Error bounds on the π population of C3 in benzoxazole

Benzoxazole, C₇H₅NO, has the SMILES c1ccc2ocnc2c1, whose order numbers its heavy atoms. It is held planar, with these (y, z) in Å: C1 (0.73, −1.76), C2 (−0.67, −1.79), C3 (−1.43, −0.61), C4 (−0.69, 0.57), O5 (−1.15, 1.87), C6 (−0.01, 2.61), N7 (1.11, 1.96), C8 (0.71, 0.62), C9 (1.45, −0.56). Hydrogens lie on the outer bisectors, with C–H = 1.09 Å. Ĥ is the Coulomb Hamiltonian of 8 of its 10 valence π electrons (54 electrons in all are frozen) in 8 orbitals: π₂² π₃² π₄² π₅² of Hartree–Fock (RHF) in 6-31G, and the 4 virtual π combinations closest to the STO-3G space. Its rounded integrals define a finite-basis problem, not the continuum one. Energies are in mEh, with totals counted from E(RHF) = −397.109 Eh. The Fock levels are π₂ −511, π₃ −465 (39% on N7), π₄ −343 (31% on C1), π₅ −330 (26% on C2), π₆ 173 (29% on C6), π₇ 218 (32% on C4), π₈ 274 (28% on N7) and π₉ 444 (19% on C8). Percentages are uncertified weights of orbitals on atoms and, below, of vectors in excitations i → a of the RHF determinant (only the largest are listed).

ψ is the lowest of 1764 ¹A′ states (in Cs), and A is the π population of C3, the number of electrons in its atomic orbital. Operators are projected on these states. Atomic orbitals are the valence STO-3G functions, projected on all valence π orbitals, inactive ones included, and Löwdin-orthogonalized. Enclose ⟨A⟩ in ψ from the means E, a and standard deviations σ, Δ of Ĥ, A in trial states φ: configuration interaction truncated by excitation rank. A sharp floor under the second level may be used. Bounds are rounded outwards. Widths are taken from the printed bounds; other table entries, intermediate steps and diagnostics use unrounded values.

As an exception, ratios quoted in the text come from the printed numbers. Bounds on sin θ and the margin after ± are rounded up, and the worst-case cos θ down.

The one-electron matrix of A has the rounded eigenvalues 0 (×7), 0.984, and the frozen electrons add 0.033. Filling the unrounded ones from either end with 4 pairs gives A₋ = 0.03 ≤ A ≤ A₊ = 2. Shell by shell, RHF gives 0.0329 (frozen electrons) + 2×0.0863 (π₂) + 2×0.1207 (π₃) + 2×0.1653 (π₄) + 2×0.1228 (π₅) ≈ 1.023. The determinant's Δ² = 2×0.152² (π₄ → π₉) + 2×0.145² (π₄ → π₆) + 2×0.140² (π₄ → π₇) + 2×0.131² (π₅ → π₉) + 2×0.130² (π₄ → π₈) + 2×0.130² (π₃ → π₉) + … ≈ 0.695², and its σ² = 265² is 8.8% π₃ π₅ → π₆ π₈, 8.8% π₄ π₅ → π₆ π₇ and 7.9% π₄² → π₇². The second ¹A′ level (36% π₄ → π₆), rounded down, is β = 141. A verified Cholesky factorization of Ĥ − β plus a rank-one term proves that only ψ lies below it (this step needs the whole matrix, and is not timed below).

Write ψ = φ cos θ + χ sin θ, with χ ⊥ φ. Any admixture of levels above β adds to the spread of φ's energy, so (Temple, Eckart) tan θ ≤ σ/(β − E), which for CISD is 99.63/(141 + 82.3): at worst, sin θ = 0.4075 and cos θ = 0.9132. If B ⪰ 0 has mean b in φ, Cauchy–Schwarz gives ⟨B⟩ ≥ ⟨ψ|B|φ⟩²/b ≥ (b cos θ − Δ sin θ)²/b for a positive bracket (Weinhold). Here a = 1.021 and Δ = 0.6083. For B = A − 0.03 the bracket is 0.991×0.9132 − 0.6083×0.4075 = 0.657, so ⟨A⟩ ≥ 0.03 + 0.657²/0.991 ≈ 0.46. For B = 2 − A the bracket is 0.979×0.9132 − 0.6083×0.4075 = 0.646, so ⟨A⟩ ≤ 2 − 0.646²/0.979 ≈ 1.58. Without Δ, the bound a ± (A₊ − A₋) sin θ = 1.021 ± 0.803 is 1.4 times as wide.

The same steps for each trial state, with the milliseconds taken to find it, give:
φ | dimension | ms | E | σ | a | Δ | sin θ ≤ | lower | upper
RHF | 1 | <0.1 | 0.0 | 265 | 1.023 | 0.695 | 0.883 | A₋ | A₊
CISD | 153 | 2 | −82.3 | 99.6 | 1.021 | 0.608 | 0.408 | 0.46 | 1.58
CISDT | 569 | 19 | −83.5 | 93.6 | 1.021 | 0.606 | 0.385 | 0.49 | 1.55
CISDTQ | 1195 | 160 | −89.4 | 21.3 | 1.021 | 0.592 | 0.0922 | 0.90 | 1.14
CISDTQ5 | 1611 | 380 | −89.5 | 18.3 | 1.021 | 0.592 | 0.0792 | 0.92 | 1.12
CISDTQ56 | 1747 | 480 | −89.6 | 1.83 | 1.021 | 0.592 | 0.00795 | 1.011 | 1.031

The width at CISDTQ56 is 7.7 times 0.00261, the distance from RHF's 1.02318 to the uncertified true 1.02057.

Diagonalization (uncertified) gives E₀ = −89.65 and ⟨A⟩ = 1.0206, and locates the slack. For some of the trial states, the table compares the bound on sin θ that an exact E₀ would allow with the true value, and then shows what the error χ is made of and how much it changes ⟨A⟩:
φ | E − E₀ | Eckart's √((E − E₀)/(β − E₀)) | true sin θ | χ | unsigned cosine of χ and (A − a)φ | linear term, sin 2θ ⟨χ, Aφ⟩ | ⟨A⟩ − a
CISD | 7.3 | 0.18 | 0.081 | 67% quadruples | 0.0060 | −0.00059 | −0.00063
CISDT | 6.2 | 0.17 | 0.072 | 86% quadruples | 0.0036 | −0.00031 | −0.00036
CISDTQ | 0.21 | 0.031 | 0.010 | 62% 6-fold excitations | 0.0021 | −2.5×10⁻⁵ | −2.5×10⁻⁵
CISDTQ5 | 0.15 | 0.026 | 0.0082 | 95% 6-fold excitations | 0.00071 | −7.0×10⁻⁶ | −8.0×10⁻⁶
CISDTQ56 | 0.0010 | 0.0022 | 0.00057 | 85% 8-fold excitations | 0.00037 | −2.5×10⁻⁷ | −2.5×10⁻⁷

At CISDT, the bound on sin θ is 5.3 times the truth: it allows for an error only 231 above E₀, while the root-mean-square excitation is 1300. For CISDT, (A − a)φ is 91% singles and χ mainly quadruples, and taking the two as parallel overstates the linear term 280-fold.

With CISDTQ56's sin θ ≤ 0.00795, the same quantity at some other places is bounded too:
place | range | RHF | a | Δ | lower | upper
C1 | [0, 2] | 1.014 | 1.009 | 0.599 | 0.999 | 1.019
C2 | [0, 2] | 0.998 | 0.998 | 0.598 | 0.988 | 1.008
C4 | [0.3, 2] | 1.051 | 1.050 | 0.527 | 1.041 | 1.059
O5 | [1.037, 2] | 1.7592 | 1.7598 | 0.278 | 1.7553 | 1.7643
C6 | [0.33, 2] | 0.939 | 0.968 | 0.492 | 0.960 | 0.977
N7 | [0.14, 2] | 1.184 | 1.161 | 0.553 | 1.151 | 1.170
C8 | [0.13, 2] | 1.044 | 1.045 | 0.587 | 1.035 | 1.055

This proves the order C6 < {C2, C1, C3} < {C8, C4} < N7 < O5.